Choosing N-representability conditions beyond P, Q and G: 7 electrons in 6 orbitals of Cu(NH₃)(CN)₃⁻ with its Cu–C10 bond stretched to 2.15 Å

Cu(NH₃)(CN)₃⁻, square planar at the metal, with its Cu–C10 bond stretched from 1.83 to 2.15 Å. Bond lengths in Å: C10–N11 1.17. We keep 7 electrons in 6 localized ROHF/6-31G orbitals of the doublet, and freeze the other 72. Filled in the mean field: 1 = sp(C10), 2 = π(C10–N11), 3 = π′(C10–N11). Half filled: 4 = d(Cu). Empty: 5 = π*′(C10–N11), 6 = π*(C10–N11).

H = Σ h_pq E_pq + ½ Σ (pq|rs)(E_pq E_rs − δ_qr E_ps), where E_pq = a_p†a_q + b_p†b_q, and a and b annihilate up and down electrons. Our bounds are for this finite model, defined by these rounded integrals, with h_pq = h_qp, (pq|rs) = (qp|rs) = (rs|pq) and all others zero. Repulsion integrals under 2 were replaced by their mean field. All energies are in millihartree.
h11 = −2770, h22 = −2613, h33 = −2612, h44 = −1858, h55 = −2367, h66 = −2367, h14 = 52, h16 = −2, h24 = 7, h26 = −115, h35 = −107, h45 = 1, h46 = −14, h56 = −1
(11|11) = 605, (11|22) = 374, (11|33) = 377, (11|44) = 322, (11|55) = 440, (11|66) = 445, (22|22) = 511, (22|33) = 467, (22|44) = 190, (22|55) = 477, (22|66) = 513, (33|33) = 505, (33|44) = 192, (33|55) = 513, (33|66) = 474, (44|44) = 961, (44|55) = 211, (44|66) = 213, (55|55) = 551, (55|66) = 508, (66|66) = 552
(12|12) = 26, (13|13) = 28, (14|14) = 19, (15|15) = 53, (16|16) = 53, (23|23) = 20, (25|25) = 15, (26|26) = 153, (35|35) = 154, (36|36) = 15, (45|45) = 2, (46|46) = 2, (56|56) = 22
(11|14) = −34, (11|26) = 117, (11|35) = 118, (22|14) = −29, (22|16) = 2, (22|24) = −6, (22|26) = −49, (22|35) = −45, (22|46) = 4, (33|14) = −29, (33|24) = −5, (33|26) = −39, (33|35) = −46, (33|46) = 4, (44|12) = 3, (44|14) = 89, (44|24) = 8, (44|26) = 40, (44|35) = 41, (44|46) = −10, (55|14) = −35, (55|16) = 2, (55|24) = −5, (55|26) = −16, (55|35) = −18, (55|46) = 4, (66|12) = 2, (66|14) = −36, (66|16) = 4, (66|24) = −5, (66|26) = −9, (66|35) = −12, (66|46) = 4
(12|16) = 36, (12|24) = −4, (12|26) = 3, (12|35) = 2, (12|46) = −6, (13|15) = 37, (13|34) = −5, (13|45) = −6, (14|26) = −10, (14|35) = −10, (14|46) = −2, (15|34) = −6, (15|45) = −9, (16|24) = −6, (16|26) = 2, (16|46) = −9, (23|25) = −3, (23|36) = −3, (23|56) = 19, (24|26) = 3, (24|35) = 3, (25|36) = 15, (26|35) = 124, (26|46) = −3, (35|46) = −3

How cheaply can we bound the energy E of the lowest doublet to within 1.5? The variational 2-RDM (two-electron reduced density matrix) lower bound, or bootstrap, is a semidefinite program. Its unknowns are the one- and two-body moments (expectation values), and it minimizes ⟨H⟩ under conditions that the true state meets. The moments that it finds, the minimizer, need not be those of any state. They can be taken real, and averaged over spin rotations. For an open shell, averaging over rotations makes the program smaller but the bound weaker. We start with the sum rules ⟨N⟩ = 7, ⟨E_pq N⟩ = 7⟨E_pq⟩ and ⟨S²⟩ = ¾, and with ⟨O†O⟩ ≥ 0 for every O that removes two electrons (the P condition), adds two (Q) or moves one (G). At each step we try further conditions, going on to larger ones, up to a limit, if none gains much. We shortlist them by their results, and from that list keep the cheapest that meets the target, or else the cheapest that gains at least half as much as the best.

For orbital 1, say, α1 = a1†a1, β1 = b1†b1, α1′ = 1 − α1, n1 = E11, m1 = 2 − n1, q1 = n1 − 1, S1 is its spin, and z1, s1 and d1 project on zero, single and double occupation. A configuration lists the number of electrons in each orbital. The upper bound comes from a truncated configuration-interaction (CI) trial state, here CI in the configurations 222100, 211111, 220120, 202102, 200122, 022120, 022102, 202120, 220102, 212101, 121210 and 112201, at −10197.19. Its main configurations, with their weights rounded down, are 222100 93.5%, 211111 2.3%, 220120 1.8%, 202102 1.7%, 200122 0.17%, 022120 0.11%. We build several such states with the help of full CI, which is affordable here, and pick one with a small error. Full CI also guides the search, by showing how much is left to gain. Numbers are computed in floating point unless they are called proved. Proved bounds are rounded outwards. Unproved energies and gains can be off by 1 in their last digit, as we round them so that they add up. Working uses the printed numbers, an expectation value given without working uses the unrounded moments, and a 0 may be a small number rounded.

Step 1. P, Q and G give −10204.05, which leaves a gap of 6.86. We show a few of the moments, rounded, in units of 10⁻⁴. We mostly pick ones that differ a lot from the trial state's, or that a test below depends on.
moment | meaning | trial state | minimizer
q4 | excess electrons in d(Cu) | 2 | 17
z1 | sp(C10) empty | 23 | 66
m1q4 | holes in sp(C10) times excess electrons in d(Cu) | 2 | 76
S1·S4 | spin correlation of sp(C10) and d(Cu) | 0 | −41
S3·S4 | spin correlation of π′(C10–N11) and d(Cu) | 0 | 49
S4·S5 | spin correlation of d(Cu) and π*′(C10–N11) | 0 | 53
E62E53 | electrons from π(C10–N11) to π*(C10–N11) and from π′(C10–N11) to π*′(C10–N11) | −2932 | −3218
Against the trial state, the minimizer changes the terms of H that move no electrons by +11.3. Among the others, it saves most on moving two electrons from π(C10–N11) and π′(C10–N11) to π*′(C10–N11) and π*(C10–N11) (−7.5), then a pair from sp(C10) to π*′(C10–N11) (−2.5), then a pair from sp(C10) to π*(C10–N11) (−2.3).

Erdahl's T1 condition is ⟨O†O + OO†⟩ ≥ 0 for any sum O of products of three annihilators. The three-body terms cancel. T2 is like T1, but for products of a creator followed by two annihilators. The negative eigenvalues of the whole T1 matrix, over spin orbitals, add up to −1047 in those units, with most weight on products of the orbitals 156 (17%), 345 (10%), 144 (6%) and 266 (5%). Those of T2 add up to −6364, led by 1†23 (5%), 3†16 (5%), 2†15 (4%) and 1†14 (3%).

To find the numbered tests, we scan thousands of simple inequalities at the minimizer, and pick a few that it breaks, favouring short ones with a large estimated gain. For contrast, we sometimes add one that it meets.

(1) This tests a diagonal element of T1 on sp(C10) and d(Cu), with u = a1a4b4, writing (u,v) for ⟨u†v + vu†⟩.
(u,u) = ⟨α1α4β4 + α1′α4′β4′⟩ = ⟨½ + ½ q4 − ½ s4 − ½ m1q4⟩ = 5000 + ½(17) − ½(9973) − ½(76) = −16, which is impossible. The trial state gives 1.1.

(2) An odd number of electrons in d(Cu) leaves a net spin. With Y = q4 and T = 2 S1 + S4, Y + 2Tz is odd, so its square is at least 1, and averaging over rotations gives 3Y² + 4T² ≥ 3.
⟨Y²⟩ = ⟨1 − s4⟩ = 10000 − 9973 = 27
⟨T²⟩ = ⟨3 s1 + ¾ s4 + 4 S1·S4⟩ = 3(12) + ¾(9973) + 4(−41) ≈ 7352
⟨3Y² + 4T² − 3⟩ = 3(27) + 4(7352) − 30000 = −511, which is impossible. The trial state gives 25.9.

Braces limit O to some orbitals. Three sets in braces give the orbitals for each of O's three factors. We can ask that a few orbitals have a positive reduced density matrix, with only the electron numbers and spins that the other orbitals can complete. Its higher moments are new unknowns, shared with any other condition on those orbitals.
A condition's cost is its number of Lagrange multipliers: one for an equation or inequality, and r(r + 1)/2 for each spin block with r rows, which makes 2034 for P, Q and G. Its least eigenvalue is that of its matrix at the current minimizer, in the moments' units, with a row for each distinct product of operators. Its gain is the rise in the bound when we add it and solve again. A density matrix has a row for each allowed state. Higher moments are chosen to make the least eigenvalue as large as possible, even where kept conditions share them.
To search for good orbitals for a type of condition, we estimate the gains of many choices, solve with up to three of the most promising, and list the best. Other candidates may just take the orbitals of a numbered test. In all we solve with 17 conditions, and list 9.
condition | cost | least eigenvalue | gain
T1 on {1}{4}{4} | 1 | −16 | 0.34
density matrix of {1,4} | 15 | −5.4 | 0.46
(2) for every choice of orbitals | 30 | – | 0.12
(1) for every choice of orbitals | 30 | – | 0.34
T2 on {1,4} | 39 | −22 | 0.13
density matrix of {1,4,6} | 104 | −3.2 | 0.84
T1 on {4,5}{1,4,6}{1,5,6} | 181 | −23 | 0.57
T1 on {1,3,4,6} | 220 | −22 | 0.52
T2 on {1,4}†{1,6}{2,4,6} | 308 | −27 | 0.35
We keep the density matrix of {1,4}, and the gap falls to 6.40.

Step 2.
moment | meaning | trial state | minimizer
d6 | π*(C10–N11) doubly occupied | 206 | 241
S3·S4 | spin correlation of π′(C10–N11) and d(Cu) | 0 | 55
S3·S6 | spin correlation of π′(C10–N11) and π*(C10–N11) | 51 | 82
S4·S6 | spin correlation of d(Cu) and π*(C10–N11) | 0 | −73
E62E53 | electrons from π(C10–N11) to π*(C10–N11) and from π′(C10–N11) to π*′(C10–N11) | −2932 | −3223

The negative eigenvalues of T1 add up to −990, led by 156 (21%), 345 (10%), 256 (6%) and 356 (5%). Those of T2 add up to −5677, led by 3†16 (5%), 1†23 (5%), 2†15 (4%) and 2†16 (3%).

(3) The spin of π′(C10–N11) can couple to π*(C10–N11) only while that holds one electron, and S3·S6 is −¾ in a singlet and ¼ in a triplet. So S3·S6 ≤ ¼ s6.
⟨¼ s6 − S3·S6⟩ = ¼(268) − 82 = −15, which is impossible. The trial state gives 9.6.

(4) While d(Cu) holds one electron, the other orbitals have spin 0 or 1, to make ½ in all. Then S4·S = ½(S² + S4² − (S − S4)²) is ¾ or −¼. So S4·S ≤ ¾ s4.
⟨S4·S⟩ = ⟨¾ s4 + S1·S4 + S2·S4 + S3·S4 + S4·S5 + S4·S6⟩ = ¾(9955) + (−10) + (−2) + 55 + 45 + (−73) ≈ 7481
⟨¾ s4 − S4·S⟩ = ¾(9955) − 7481 = −14.75, which is impossible. The trial state gives 0.

T2′ extends T2 by letting each of its two squares add its own single annihilators, on any of the same orbitals, to O.
We solve with 29 conditions, and list 12.
condition | cost | least eigenvalue | gain
(4) alone | 1 | – | 0.07
(4) for every choice of orbitals | 6 | – | 0.07
density matrix of {3,6} | 15 | −7.4 | 0.03
(3) for every choice of orbitals | 30 | – | 0.04
T2 on {4,6} | 39 | −17 | 0.01
T1 on {2,3}{3,5}{5,6} | 88 | −16 | 0.20
T2 on {2,3}†{1}{3,5,6} | 99 | −16 | 0.14
density matrix of {1,4,6} | 104 | −2.6 | 0.38
T1 on {1,2,4,6} | 220 | −31 | 0.43
density matrix of {2,3,5,6} | 846 | −1.2 | 2.67
T1 on {1,2,3,5,6} | 875 | −37 | 1.57
T2′ on {2,3,5,6}†{2,3}{5,6} | 956 | −33 | 0.71
We keep the density matrix of {2,3,5,6}, and the gap falls to 3.73.

Step 3.
moment | meaning | trial state | minimizer
m1q4 | holes in sp(C10) times excess electrons in d(Cu) | 2 | 32
m2q4 | holes in π(C10–N11) times excess electrons in d(Cu) | 1 | 79
S2·S4 | spin correlation of π(C10–N11) and d(Cu) | 0 | −92
S3·S4 | spin correlation of π′(C10–N11) and d(Cu) | 0 | 111
E62E53 | electrons from π(C10–N11) to π*(C10–N11) and from π′(C10–N11) to π*′(C10–N11) | −2932 | −3072

The negative eigenvalues of T1 add up to −1185, led by 345 (18%), 246 (14%), 156 (14%) and 244 (6%). Those of T2 add up to −4987, led by 4†35 (5%), 4†26 (4%), 3†16 (3%) and 3†34 (3%).

(5) An odd number of electrons in sp(C10) and π(C10–N11) leaves a net spin. With Y = m1 + m2 − 2 q4 − 1 and T = S1 + S2, Y + 2Tz is odd, so 3Y² + 4T² ≥ 3.
⟨Y²⟩ = ⟨5 − m1 − m2 + 4 q4 + 2 z1 + 2 z2 − 4 s4 + 2 m1m2 − 4 m1q4 − 4 m2q4⟩ = 50000 − 97 − 659 + 4(16) + 2(45) + 2(198) − 4(9982) + 2(85) − 4(32) − 4(79) = 9592
⟨T²⟩ = ⟨¾ s1 + ¾ s2 + 2 S1·S2⟩ = ¾(7) + ¾(263) + 2(−4) = 194.5
⟨3Y² + 4T² − 3⟩ = 3(9592) + 4(194.5) − 30000 = −446, which is impossible. The trial state gives 12.8.

Doublet or quartet limits O to that spin. A triangle inequality says that the probabilities of an occupation pattern on three spin orbitals and of its opposite have a nonnegative sum.
We solve with 22 conditions, and list 12.
condition | cost | least eigenvalue | gain
(5) alone | 1 | – | 0.20
T2 on {4,6} | 39 | −29 | 0.15
(5) for every choice of orbitals | 60 | – | 0.37
T2 on {2,3,5,6}†{4}{1,4} | 88 | −32 | 0.45
density matrix of {4,5,6} | 104 | −3.0 | 0.44
T1 on {4}{1,4,5}{1,2,3,5,6} | 259 | −95 | 0.49
all triangle inequalities | 440 | −41 | 0.22
density matrix of {1,4,5,6} | 846 | −0.99 | 1.08
T1 on {1,2,3,4,6} | 875 | −41 | 0.43
T1 on {1,2,3,5,6} | 875 | −26 | 0.31
density matrices of {1,2,4,6} and {1,4,5,6} | 1692 | −1.4 | 1.42
quartet T2 on {1,2,3,6}†{1,3,4,5,6}{2,3,4,5,6} | 1830 | −46 | 0.64
The last addition has raised the gain of T2 on {4,6} from 0.01 to 0.15. We keep the density matrix of {1,4,5,6}, and the gap falls to 2.65.

Step 4.
moment | meaning | trial state | minimizer
S2·S4 | spin correlation of π(C10–N11) and d(Cu) | 0 | −177
S2·S6 | spin correlation of π(C10–N11) and π*(C10–N11) | −155 | −167
S3·S4 | spin correlation of π′(C10–N11) and d(Cu) | 0 | 126
E61² | a pair from sp(C10) to π*(C10–N11) | −652 | −795
E62E53 | electrons from π(C10–N11) to π*(C10–N11) and from π′(C10–N11) to π*′(C10–N11) | −2932 | −3038
Against the trial state, the minimizer changes the terms of H that move no electrons by +4.60. Among the others, it saves most on moving two electrons from π(C10–N11) and π′(C10–N11) to π*′(C10–N11) and π*(C10–N11) (−2.44), then a pair from sp(C10) to π*(C10–N11) (−0.76), then a pair from sp(C10) to π*′(C10–N11) (−0.75).

The negative eigenvalues of T1 add up to −794, led by 345 (28%), 246 (20%), 346 (9%) and 256 (8%). Those of T2 add up to −3336, led by 4†35 (7%), 2†24 (6%), 3†34 (6%) and 4†26 (6%).

(6) Let T = S1 + S2 + S4, the spin of sp(C10), π(C10–N11) and d(Cu), and X = s4 − s1 − s2. If just 4 is singly occupied, X = 1 and a spin is left over, so T² ≥ ¾. Otherwise X ≤ 0. So T² ≥ ¾X.
⟨T² − ¾X⟩ = ⟨(3/2) s1 + (3/2) s2 + 2 S1·S2 + 2 S1·S4 + 2 S2·S4⟩ = (3/2)(12) + (3/2)(259) + 2(−8) + 2(−3) + 2(−177) = 30.5, so it holds. The trial state gives 365.

(7) W = 2 S2·S6 + S2·S4 vanishes unless π(C10–N11) has an unpaired electron. If only orbital 6 has one too, W ≥ −3/2, and if only 4 has, W ≥ −¾. If both have, W is ¾ in the quartet and −¾ ± ½√3 in the doublets. So, rounding down, W ≥ −(13/8) s2.
⟨(13/8) s2 + 2 S2·S6 + S2·S4⟩ = (13/8)(259) + 2(−167) + (−177) ≈ −90, which is impossible. The trial state gives 83.

We solve with 12 conditions, and list 9.
condition | cost | least eigenvalue | gain
(6) alone | 1 | – | 0.00
density matrix of {2,4,6} | 104 | −3.5 | 0.08
(7) for every choice of orbitals | 120 | – | 0.02
density matrix of {1,2,4,6} | 846 | −1.4 | 0.34
T1 on {1,3,4,5,6} | 875 | −109 | 0.17
density matrices of {1,2,4,6} and {1,4,5,6} | 1692 | −1.4 | 0.34
T2 on {1,3,4,5,6}†{2,3}{1,3,5} | 1865 | −109 | 0.09
all of T1 | 2695 | −117 | 0.56
quartet T2 | 4095 | −68 | 0.56
We keep the density matrix of {1,2,4,6}, and the gap falls to 2.31.

Step 5.
moment | meaning | trial state | minimizer
z1 | sp(C10) empty | 23 | 34
S2·S4 | spin correlation of π(C10–N11) and d(Cu) | 0 | −45
S4·S5 | spin correlation of d(Cu) and π*′(C10–N11) | 0 | 36
E13E54 | electrons from π′(C10–N11) to sp(C10) and from d(Cu) to π*′(C10–N11) | 28 | 102
E62E53 | electrons from π(C10–N11) to π*(C10–N11) and from π′(C10–N11) to π*′(C10–N11) | −2932 | −3007

The negative eigenvalues of T1 add up to −351, led by 445 (12%), 236 (11%), 345 (10%) and 346 (9%).

(8) The spin of sp(C10) can't pair fully with π(C10–N11) and π′(C10–N11) at once. They have spin j ≤ 1, and its product with a spin ½ is at least −(j + 1)/2. So S1·(S2 + S3) ≥ −s1.
⟨s1 + S1·S2 + S1·S3⟩ = 11.1 + (−4.3) + (−8.8) = −2, which is impossible. The trial state gives 0.54. Mixing in 2/2.54 ≈ 79% of the trial state would repair it, so alone it can close at most that much of the gap.

(9) This tests the amplitude for moving two electrons from π′(C10–N11) and d(Cu) to sp(C10) and π*′(C10–N11) with the T1 operators u = a3a4b4, v = a1a4b5 and w = a1b4a5.
(u,u) = ⟨α3α4β4 + α3′α4′β4′⟩ = ⟨½ + ½ q4 − ½ s4 − ½ m3q4⟩ = 5000 + ½(6) − ½(9990) − ½(12) = 2
(v,v) = ⟨α1α4β5 + α1′α4′β5′⟩ = ⟨¼ m1 + ¼ n5 − ¼ m1q4 − ¼ m1n5 + ¼ q4n5 + ⅓ S1·S4 − ⅓ S1·S5 − ⅓ S4·S5⟩ = ¼(80) + ¼(696) − ¼(6) − ¼(88) + ¼(10) + ⅓(−1) − ⅓(1) − ⅓(36) ≈ 160
(w,w) = ⟨α1β4α5 + α1′β4′α5′⟩ = ⟨¼ m1 + ¼ n5 − ¼ m1q4 − ¼ m1n5 + ¼ q4n5 − ⅓ S1·S4 + ⅓ S1·S5 − ⅓ S4·S5⟩ = ¼(80) + ¼(696) − ¼(6) − ¼(88) + ¼(10) − ⅓(−1) + ⅓(1) − ⅓(36) ≈ 162
(u,v) = ⟨a1†b5†b4a3⟩ = ⟨⅓ E13E54 + ⅙ E53E14⟩ = ⅓(102) + ⅙(−71) ≈ 22.2
(u,w) = ⟨−a1†a5†a4a3⟩ = ⟨−⅙ E13E54 + ⅙ E53E14⟩ = −⅙(102) + ⅙(−71) ≈ −28.8
(v,w) = ⟨−a4†b5†b4a5⟩ = ⟨⅔ S4·S5⟩ = ⅔(36) = 24
For O = 7u − v + w, (O,O) = 49(2) + 160 + 162 − 14(22.2) + 14(−28.8) − 2(24) = −342, which is impossible. The trial state gives 214. So alone it can close at most 342/556 ≈ 62% of the gap.

We solve with 6 conditions, and list 5.
condition | cost | least eigenvalue | gain
(9) alone | 1 | – | 0.03
(8) alone | 1 | – | 0.02
T1 on {1,3,4,5} | 220 | −16 | 0.08
density matrix of {1,2,3,6} | 846 | −0.08 | 0.34
all of T1 | 2695 | −48 | 0.41
We keep the density matrix of {1,2,3,6}, and the gap falls to 1.97.

Step 6.
moment | meaning | trial state | minimizer
m3q4 | holes in π′(C10–N11) times excess electrons in d(Cu) | 1 | 7
S2·S4 | spin correlation of π(C10–N11) and d(Cu) | 0 | −49
S4·S5 | spin correlation of d(Cu) and π*′(C10–N11) | 0 | 30
E13E54 | electrons from π′(C10–N11) to sp(C10) and from d(Cu) to π*′(C10–N11) | 28 | 87
E62E53 | electrons from π(C10–N11) to π*(C10–N11) and from π′(C10–N11) to π*′(C10–N11) | −2932 | −2988

The negative eigenvalues of T1 add up to −339, led by 445 (11%), 236 (9%), 345 (9%) and 346 (9%). Those of T2 add up to −1624, led by 5†35 (4%), 4†35 (4%), 3†35 (3%) and 3†25 (3%).

(10) This tests the amplitude for moving two electrons from π′(C10–N11) and d(Cu) to sp(C10) and π*′(C10–N11) with the T1 operators u = a3a4b4, v = a1a4b5, w = a1b4a5 and x = a3b3a5.
(u,u) = ⟨α3α4β4 + α3′α4′β4′⟩ = ⟨½ + ½ q4 − ½ s4 − ½ m3q4⟩ = 3
(v,v) = ⟨α1α4β5 + α1′α4′β5′⟩ = ⟨¼ m1 + ¼ n5 − ¼ m1q4 − ¼ m1n5 + ¼ q4n5 + ⅓ S1·S4 − ⅓ S1·S5 − ⅓ S4·S5⟩ = 162
(w,w) = ⟨α1β4α5 + α1′β4′α5′⟩ = ⟨¼ m1 + ¼ n5 − ¼ m1q4 − ¼ m1n5 + ¼ q4n5 − ⅓ S1·S4 + ⅓ S1·S5 − ⅓ S4·S5⟩ = 163
(x,x) = ⟨α3β3α5 + α3′β3′α5′⟩ = ⟨½ n5 + z3 − ½ m3n5⟩ = 23
(u,v) = ⟨a1†b5†b4a3⟩ = ⟨⅓ E13E54 + ⅙ E53E14⟩ = 19
(u,w) = ⟨−a1†a5†a4a3⟩ = ⟨−⅙ E13E54 + ⅙ E53E14⟩ = −25
(u,x) = ⟨−a5†b3†b4a4⟩ = ⟨−½ E34E54⟩ = 6
(v,w) = ⟨−a4†b5†b4a5⟩ = ⟨⅔ S4·S5⟩ = 20
(v,x) = 0
(w,x) = ⟨a1†b4†b3a3⟩ = ⟨½ E13E43⟩ = −6
For O = 8u − v + w − x, (O,O) = 64(3) + 162 + 163 + 23 − 16(19) + 16(−25) − 16(6) − 2(20) + 2(0) − 2(−6) = −288, which is impossible. The trial state gives 228.

We solve with 12 conditions, and list 9.
condition | cost | least eigenvalue | gain
T1 on {1,3,4,5} | 220 | −14 | 0.06
density matrices of {1,2,5}, {2,3,4}, {2,4,5} and {3,4,5} | 416 | −1.8 | 0.02
density matrix of {1,3,4,5} | 846 | −0.56 | 0.21
T2 on {1,3,4,5} | 2380 | −16 | 0.11
all of T1 | 2695 | −44 | 0.28
quartet T2 on {1,2,3,5,6}†{1,3,4,5,6}{2,3,4,5,6} | 2850 | −14 | 0.16
T2 on {2,3,4,5,6}†{2,3,4}{4,5,6} | 4475 | −44 | 0.11
T2′ on {1,2,3,4,5,6}†{2,3,5}{1,4,5,6} | 13536 | −64 | 0.33
all of T2 | 27531 | −60 | 0.63
We keep all of T2, and the gap falls to 1.34.

These six additions cost 30930, and meet the target. Leaving out each addition in turn would lose 0.00, 0.66, 0.00, 0.08, 0.03 and 0.63. So the density matrix of {1,4,5,6}, the costliest that the target can spare, could now be dropped, which would save 846 and leave a gap of 1.34. For comparison, P, Q and G would leave 4.09 with all of T1 at a cost of 2695, or 1.95 with all of T2′ at a cost of 30201.

For the member of the multiplet with Sz = S, which S₊ annihilates, instead of the average over rotations, P, Q and G alone would cost 5772 and leave an energy gap of 5.65.

For the conditions that we kept, the Lagrange multipliers write H as a constant plus terms with nonnegative expectation values (a sum-of-squares certificate, too long to print). Rounding them and the trial state, checking in exact arithmetic and rounding the result outwards proves −10198.53 ≤ E ≤ −10197.19.
Evaluating the certificate in the trial state shows where the remaining gap is, rounded so as to add up: 0.13 in Q, 0.27 in the density matrix of {2,3,5,6}, 0.03 in the density matrix of {1,4,5,6}, 0.14 in the density matrix of {1,2,4,6}, 0.11 in the density matrix of {1,2,3,6} and 0.66 in all of T2. The other conditions have under 0.01 each. Full CI gives −10198.23, so 1.04 of the gap is the trial state's own error.